Critical couplings of the Gaussian shell of radius 1, from Birman–Schwinger traces

In the continuum in three dimensions, H = −∇² − g v(r) (ħ = 1, mass ½), with v(r) = e^(−(r − 1)²). Bound states with ℓ = 0 appear at couplings g₁ < g₂ < …. Bound the first two from the sums Tₙ = Σⱼ gⱼ⁻ⁿ, then repeat for ℓ = 1 and for ℓ = 2.

Bounds are rounded outwards (lower ones down, upper ones up). Percentages come from the printed numbers.

At zero energy the radial function is f, with f″ + 2f′/r = −g v f and f(0) = 1. It decays when the Jost function D(g) = f(∞) vanishes. Expanding f = Σ(−g)ⁿfₙ gives f₀ = 1 and fₙ₊₁(r) = ∫₀^r s v(s) [1 − s/r] fₙ(s) ds, and these nested integrals were enclosed with piecewise Taylor polynomials in 0.3 s. With D = Σ(−g)ⁿdₙ:

d₁ = ∫ r v dr ≈ 1.816991
d₂ ≈ 0.5919210, d₃ ≈ 0.07964690, d₄ ≈ 0.005850209, d₅ ≈ 0.0002707334

Decimals are shown rounded, and later steps use unrounded values. D is the determinant Π(1 − g/gⱼ) of a positive kernel, so T₁ = d₁, T₂ = d₁T₁ − 2d₂, and so on by Newton's identities:

T₂ ≈ 3.3014555 − 1.1838419 ≈ 2.1176136
T₃ ≈ 3.8476843 − 1.0755149 + 0.23894070 ≈ 3.0111101
T₄ ≈ 5.4711593 − 1.2534599 + 0.1447177 − 0.0234008 ≈ 4.3390163
T₅ ≈ 6.2609987

Positivity means Tₙ^(−1/n) < g₁ < Tₙ₋₁/Tₙ. By Bonferroni's inequalities, the first zero of D cut off at order n is a lower bound for odd n and an upper one for even n. A validated node count gives 0.692904252 < g₁ < 0.692904253, and brackets give each printed bound's relative error, from the middle of that interval.

n | Tₙ^(−1/n) | Tₙ₋₁/Tₙ | zero at order n
1 | 0.550 (21%) | none | 0.550 (21%)
2 | 0.6871 (0.84%) | 0.859 (24%) | 0.719 (3.8%)
3 | 0.69250 (0.058%) | 0.704 (1.6%) | 0.6917 (0.17%)
4 | 0.692870 (0.0049%) | 0.6940 (0.16%) | 0.692943 (0.0056%)
5 | 0.6929011 (0.00045%) | 0.69303 (0.018%) | 0.69290340 (0.00012%)

Four traces also define a 2×2 Ritz problem, (T₁ − gT₂)(T₃ − gT₄) = (T₂ − gT₃)², or g² − 12.40038g + 8.117346 = 0. Its roots G₁ ≈ 0.69338 and G₂ ≈ 11.707 give g₁ ≤ 0.69338, 2.3 times closer than T₃/T₄, and g₂ ≤ 11.71. Taking G₂⁻⁴ ≈ 0.0000532 out of T₄ raises that trace's bound from 0.6928706 to g₁ ≥ 0.6928727, which removes 6.2% of its error. Taking G₁⁻² ≈ 2.0800 out of T₂ gives g₂ ≥ 5.15, which is 13% below the node count's g₂ ≈ 5.9042.

For ℓ = 1, the kernel is [1 − (s/r)³]/3:
d₁ = ∫ r v dr/3 ≈ 0.6056636
d₂ ≈ 0.1182783, d₃ ≈ 0.01136442, d₄ ≈ 0.0006490629
T₂ ≈ 0.3668284 − 0.2365566 ≈ 0.1302718
T₃ ≈ 0.07890086 − 0.07163687 + 0.03409327 ≈ 0.04135726
T₄ ≈ 0.025048585 − 0.015408324 + 0.006883017 − 0.002596252 ≈ 0.01392703
Then g² − 29.33715g + 77.76478 = 0, so 2.9110 ≤ g₁ ≤ 2.947 and, from T₂, 8.1 ≤ g₂ ≤ 26.4.

For ℓ = 2, the kernel is [1 − (s/r)⁵]/5:
d₁ = ∫ r v dr/5 ≈ 0.3633982
d₂ ≈ 0.05022360, d₃ ≈ 0.003722335, d₄ ≈ 0.0001728160
T₂ ≈ 0.13205822 − 0.10044721 ≈ 0.03161101
T₃ ≈ 0.0114873829 − 0.0182511653 + 0.0111670037 ≈ 0.004403221
T₄ ≈ 0.00160012253 − 0.00158761889 + 0.00135268952 − 0.00069126387 ≈ 0.0006739293
Then g² − 55.19678g + 313.7312 = 0, so 6.206 ≤ g₁ ≤ 6.44 and, from T₂, 11.5 ≤ g₂ ≤ 48.8.

In these two cases node counts give g₁ ≈ 2.9158 and 6.2469, and g₂ ≈ 10.350 and 15.857, so g₂/g₁ goes from 8.52 to 3.55 and 2.54. Bargmann's 1/T₁ now falls short of g₁ by 43% and 56%, and T₂^(−1/2) by 5.0% and 10%. These intervals don't order the second ℓ = 0 level and the first ℓ = 2 level, which the node count puts at g ≈ 5.9042 and 6.2469.